A one-dimensional cluster A₃BC with contact forces

The real line holds three bosons A of mass 2, one particle B of mass 1 and a fixed centre C. H = Σpᵢ²/2mᵢ + Σgᵢⱼδ(xᵢ − xⱼ) over ten pairs (ħ = 1), where g(AA) = −3, g(AB) = −1, g(AC) = −1 and g(BC) = −1. Is A₃BC stable, and where is the bottom E of its spectrum?

Decimal bounds, including those on the margin of stability, are rounded outwards (lower ones down, upper ones up). Percentages come from the printed bounds.

A pair of reduced mass μ has the cusp exp(−κ|x|), with κ = −μg: κ(AA) = 3 × 1 = 3, κ(AB) = 1 × 2/3 = 2/3, κ(AC) = 1 × 2 = 2 and κ(BC) = 1 × 1 = 1. So A₂ is bound at −½ × 3 × 3 = −9/2, AB is bound at −½ × 2/3 × 1 = −1/3, AC is bound at −½ × 2 × 1 = −1 and BC is bound at −½ × 1 × 1 = −1/2.

Share each particle's kinetic energy equally among its attractive pairs (four for A, four for B), which then have reduced masses μ(AA) = 4, μ(AB) = 8/3, μ(AC) = 8 and μ(BC) = 4. That gives E ≥ −Σμg²/2 = −72.

Barta: E is at least the least Hψ/ψ of any positive ψ. The product ψ of the ten cusps cancels every δ, and decays in each gap at the rate a = Σκ of the pairs spanning it. With vᵢ = −∂ᵢ ln ψ/mᵢ, the ten orderings up to reflection have
ordering | a | v | Hψ/ψ = −Σ½mv² | probability, rounded to sum to 1
AAABC | 26/3, 34/3, 8, 7 | −13/3, −4/3, 5/3, 1, 0 | −143/6 | 0.0813
AAACB | 26/3, 34/3, 8, 3 | −13/3, −4/3, 5/3, 0, 3 | −167/6 | 0.1898
AABAC | 26/3, 34/3, 35/3, 7 | −13/3, −4/3, −1/3, 7/3, 0 | −469/18 | 0.0558
AABCA | 26/3, 34/3, 35/3, 26/3 | −13/3, −4/3, −1/3, 0, 13/3 | −709/18 | 0.0451
AACAB | 26/3, 34/3, 31/3, 3 | −13/3, −4/3, 0, 11/3, 3 | −77/2 | 0.1470
AACBA | 26/3, 34/3, 31/3, 26/3 | −13/3, −4/3, 0, 5/3, 13/3 | −733/18 | 0.0509
ABAAC | 26/3, 31/3, 35/3, 7 | −13/3, −5/3, −2/3, 7/3, 0 | −469/18 | 0.0612
ABACA | 26/3, 31/3, 35/3, 26/3 | −13/3, −5/3, −2/3, 0, 13/3 | −709/18 | 0.0494
ACAAB | 26/3, 35/3, 31/3, 3 | −13/3, 0, 2/3, 11/3, 3 | −223/6 | 0.1428
BAAAC | 3, 31/3, 35/3, 7 | −3, −11/3, −2/3, 7/3, 0 | −143/6 | 0.1767
The least value, in AACBA, proves E ≥ −733/18 ≥ −40.7223. The probabilities go as 1/Πa, and averaging with their unrounded values gives E ≤ −31.2404.

The v need not be a gradient. Squaring ∂ᵢ + mᵢvᵢ proves E ≥ −max Σ½mv² whenever the separation speeds of two neighbours, before and after their exchange, add up to at least −2g: 6 for AA, 2 for AB, 2 for AC and 2 for BC. The centre C keeps v = 0. The optimum rounds to this, with v reversed and negated in mirror images.
ordering | v | Σ½mv²
AAABC | −5.2, −2.2, 0.8, 0.7, 0 | 32.765
AAACB | −4.92, −1.92, 1.08, 0, 2.7 | 32.7042
AABAC | −5.13, −2.13, −0.86, 1.24, 0 | 32.7612
AABCA | −4.47, −1.47, −0.41, 0, 3.24 | 32.72345
AACAB | −4.18, −1.18, 0, 3.08, 2.96 | 32.732
AACBA | −4.07, −1.07, 0, 1.59, 3.71 | 32.73795
ABAAC | −5.04, −2.36, −1.63, 1.37, 0 | 32.7202
ABACA | −4.33, −1.87, −0.93, 0, 3.37 | 32.71915
ACAAB | −3.45, 0, 0.82, 3.82, 3.36 | 32.8121
BAAAC | −3.87, −4.55, −1.55, 1.45, 0 | 32.69595
In AACAB, for instance, AA has 2 × 3 = 6, AC has 1.18 + 0.82 = 2 with ACAAB, CA has 3.08 − 1.08 = 2 with AAACB and AB has −0.12 + 2.12 = 2 with AACBA. Hence E ≥ −32.8121.

For an upper bound, let the rate in a gap depend freely on the two groups that it separates: a = 8.5 for A–A₂BC, 3.1 for B–A₃C, 9.8 for C–A₃B, 11.9 for A₂–ABC, 10.5 for AB–A₂C, 12.7 for AC–A₂B and 10.1 for BC–A₃.
ordering | probability, rounded to sum to 1 | v | Σ½mv² | contacts Σga
AAABC | 0.0579 | −4.25, −1.7, 0.9, 0.3, 0 | 21.81 | −25.5 − 35.7 − 10.1 − 9.8 = −81.1
AAACB | 0.1829 | −4.25, −1.7, 0.9, 0, 3.1 | 26.57 | −25.5 − 35.7 − 10.1 − 3.1 = −74.4
AABAC | 0.0460 | −4.25, −1.7, −0.8, 1.45, 0 | 23.38 | −25.5 − 11.9 − 12.7 − 9.8 = −59.9
AABCA | 0.0531 | −4.25, −1.7, −0.8, 0, 4.25 | 39.34 | −25.5 − 11.9 − 12.7 − 8.5 = −58.6
AACAB | 0.1759 | −4.25, −1.7, 0, 3.7, 3.1 | 39.45 | −25.5 − 11.9 − 10.5 − 3.1 = −51
AACBA | 0.0642 | −4.25, −1.7, 0, 2, 4.25 | 41.02 | −25.5 − 11.9 − 10.5 − 8.5 = −56.4
ABAAC | 0.0521 | −4.25, −2, −1.1, 1.45, 0 | 23.38 | −8.5 − 10.5 − 38.1 − 9.8 = −66.9
ABACA | 0.0601 | −4.25, −2, −1.1, 0, 4.25 | 39.34 | −8.5 − 10.5 − 12.7 − 8.5 = −40.2
ACAAB | 0.1648 | −4.25, 0, 1.1, 3.7, 3.1 | 37.77 | −8.5 − 12.7 − 31.5 − 3.1 = −55.8
BAAAC | 0.1430 | −3.1, −3.7, −1.1, 1.45, 0 | 21.81 | −3.1 − 31.5 − 38.1 − 9.8 = −82.5
The unrounded entries give E ≤ −31.8730, and sums of 3, 8 and 24 such functions, with identical particles told apart and then symmetrized, give −31.9478, −32.1838 and −32.3336 (2.8 s).

Against E ≤ −32.3336, relative gaps are 123% for shared kinetic energy, 26% for Barta and 1.3% for the unrounded v, whose bound is −32.7394 (30 ms). Uncertified, the optimum's multipliers (and the trial state) give probability 0.218 (0.195) to AACAB, 0.185 (0.178) to ACAAB and 0.172 (0.175) to AAACB, the trial state's three likeliest orderings, while ⟨δ⟩ is 4.61 (4.55) for AA, 2.23 (2.20) for AB, 4.92 (4.78) for AC and 2.49 (2.48) for BC.

The same bound on the fragments gives thresholds of at least −27.4200 for B + A₃C, at least −20.8793 for C + A₃B, −37/2 for BC + A₃, at least −11.6336 for A + A₂BC, at least −8.9151 for AB + A₂C, at least −6.9279 for A₂ + ABC and at least −6.7933 for AC + A₂B. So A₃BC is stable, by at least 4.9136, or about 15% of |E|.